Certified bond orders and charges of p-phenylenediamine in the Pariser–Parr–Pople model

The molecule is C₆H₈N₂, with the SMILES Nc1ccc(N)cc1. Its eight heavy atoms, numbered in that order, have one π orbital each, and the eight bonds are 1–2–3–4–5–6, 7–8, 2–8 and 5–7. The Hamiltonian is H = −t Σ hᵢⱼ + Σ εᵢnᵢ + U Σ nᵢ↑nᵢ↓ + Σ Vᵢⱼ(nᵢ − zᵢ)(nⱼ − zⱼ), where hᵢⱼ = Σσ (c†ᵢσ cⱼσ + h.c.) hops along a bond. Here t = 2.4 eV and U = 11.13 eV. The site energy εᵢ is −10 eV on nitrogens 1 and 6, and 0 elsewhere. The core charge zᵢ is 2 on atoms 1 and 6, and 1 elsewhere. The geometry is idealized as flat, with bonds of 1.4 Å, regular rings and radial bonds from the rings. The last sum has each pair of atoms once. At r Å apart, Vᵢⱼ is the Mataga–Nishimoto form U/(1 + Ur/14.4) rounded to 0.01 eV, which at the shortest distances gives 5.35 eV at 1.40 Å, 3.87 eV at 2.425 Å and 3.52 eV at 2.80 Å.

Consider the lowest state of this finite lattice model with 10 π electrons and total spin S = Sᶻ = 0, or the equal mixture if there are several. We bound its expectation values of 10 local operators X, such as h₃₄, n₁, n₃↑n₃↓ and S₃·S₄. A bond's order is ⟨hᵢⱼ⟩/2.

Bounds are rounded outwards (lower ones down, upper ones up, after a tiny safety margin that can shift even round values). Ratios and percentages come from the printed numbers.

The Hückel levels are −10.624, −10.593, −4.484, −2.400, −1.940, 2.400, 2.708 and 4.933 eV, so 10 free electrons close a shell below a gap of 4.340 eV. Atom by atom, the frontier orbitals are (0.16, −0.54, −0.30, 0.30, 0.54, −0.16, 0.30, −0.30) at −1.940 eV and (0, 0, 0.50, −0.50, 0, 0, 0.50, −0.50) at 2.400 eV. A Lanczos vector of spin 0 over 3136 determinants shows that the lowest singlet has ⟨H⟩ ≤ −31.2867 eV, against −29.8394 eV for the best determinant found, a correlation energy of 1.4473 eV. So that singlet's ⟨X⟩ lies between the least and greatest values over all moments that obey its ceiling on ⟨H⟩, make ⟨A†B⟩ a positive semidefinite matrix, and have ⟨A†Z⟩ = 0 for Z = Σnᵢ − 10 and the total Sᶻ and S⁺. They are also invariant under spin rotations and the four permutations of the atoms that preserve H. A and B run over 1, cᵢσ, nᵢ, nᵢ↑nᵢ↓, cᵢ↑cᵢ↓ and the spins Sᵢ and the families below, together with adjoints, spin-rotated images and i ↔ j.

level | added | moments | ⟨H⟩ ≥ | room under the ceiling | room/correlation energy | seconds for all X
1 | nᵢ↓cᵢ↑ on the 8 atoms | 106 | −33.3102 | 2.0235 | 140% | 2.1
2 | c†c and cc on all 28 pairs (the D, Q and G conditions); Sᶻᵢcⱼ↑ + S⁻ᵢcⱼ↓ on the 8 bonds | 477 | −31.5080 | 0.2213 | 15% | 27
3 | nᵢcⱼ↑ on the 8 bonds; c†ⱼ↓cᵢ↑cᵢ↓ on the 8 bonds; Sᶻᵢcₖ↑ + S⁻ᵢcₖ↓ on the 10 pairs i, k two bonds apart | 925 | −31.4041 | 0.1174 | 8.1% | 77
4 | stationarity conditions, ⟨[H, A†B]⟩ = 0, true of any eigenstate, for A and B of the form cᵢ↑ or nᵢ↓cᵢ↑ | 947 | −31.4034 | 0.1167 | 8.1% | 77

Each end of each interval on ⟨X⟩ has its own verified certificate.

X | free electrons | level 1 | level 2 | level 3 | level 4 | symmetry-averaged trial state
h₁₂ | 0.370 | [−0.02, 1.31] | [0.45, 0.90] | [0.530, 0.843] | [0.644, 0.728] | 0.685
h₂₃ | 1.308 | [0.64, 1.40] | [0.99, 1.25] | [1.037, 1.226] | [1.059, 1.199] | 1.148
h₃₄ | 1.337 | [0.41, 1.77] | [1.00, 1.43] | [1.071, 1.377] | [1.110, 1.332] | 1.238
h₃₄ − h₁₂ | 0.967 | [−0.46, 1.43] | [0.24, 0.84] | [0.320, 0.755] | [0.420, 0.653] | 0.553
n₁ | 1.967 | [1.50, 2.01] | [1.780, 1.946] | [1.805, 1.927] | [1.848, 1.891] | 1.876
n₂ | 0.969 | [0.64, 1.40] | [0.90, 1.15] | [0.936, 1.118] | [1.003, 1.048] | 1.025
n₁↑n₁↓ | 0.967 | [0.50, 1.01] | [0.782, 0.946] | [0.808, 0.928] | [0.848, 0.895] | 0.877
n₃↑n₃↓ | 0.266 | [0.05, 0.36] | [0.131, 0.236] | [0.150, 0.227] | [0.157, 0.218] | 0.191
S₁·S₂ | −0.013 | [−0.43, 0.43] | [−0.083, −0.008] | [−0.071, −0.016] | [−0.061, −0.022] | −0.039
S₃·S₄ | −0.168 | [−0.66, 0.66] | [−0.364, −0.183] | [−0.337, −0.206] | [−0.331, −0.212] | −0.269

Level 2 proves that bond 3–4 has a higher order than 1–2, that the interaction lowers ⟨n₃↑n₃↓⟩ and that the interaction lowers ⟨S₃·S₄⟩. Level 4 proves that atom 2 has a negative π charge. Subtracting level 4's intervals of h₃₄ and h₁₂ would give [0.382, 0.688], 1.31 times as wide as bounding the difference itself. Stationarity narrows the intervals by 9% for S₃·S₄ up to 75% for n₂.

A worse trial state raises the ceiling. At level 3 the interval for h₁₂ then grows like this:

ceiling raised by | room | interval | width/√room
0 | 0.1174 | [0.530, 0.843] | 0.91
0.1 | 0.2174 | [0.469, 0.895] | 0.91
0.4 | 0.5174 | [0.340, 0.997] | 0.91
2 | 2.1174 | [−0.061, 1.276] | 0.92

From the first row to the third, the width goes as the room to the power 0.50, near the ½ expected if the least energy at fixed ⟨X⟩ is quadratic in ⟨X⟩.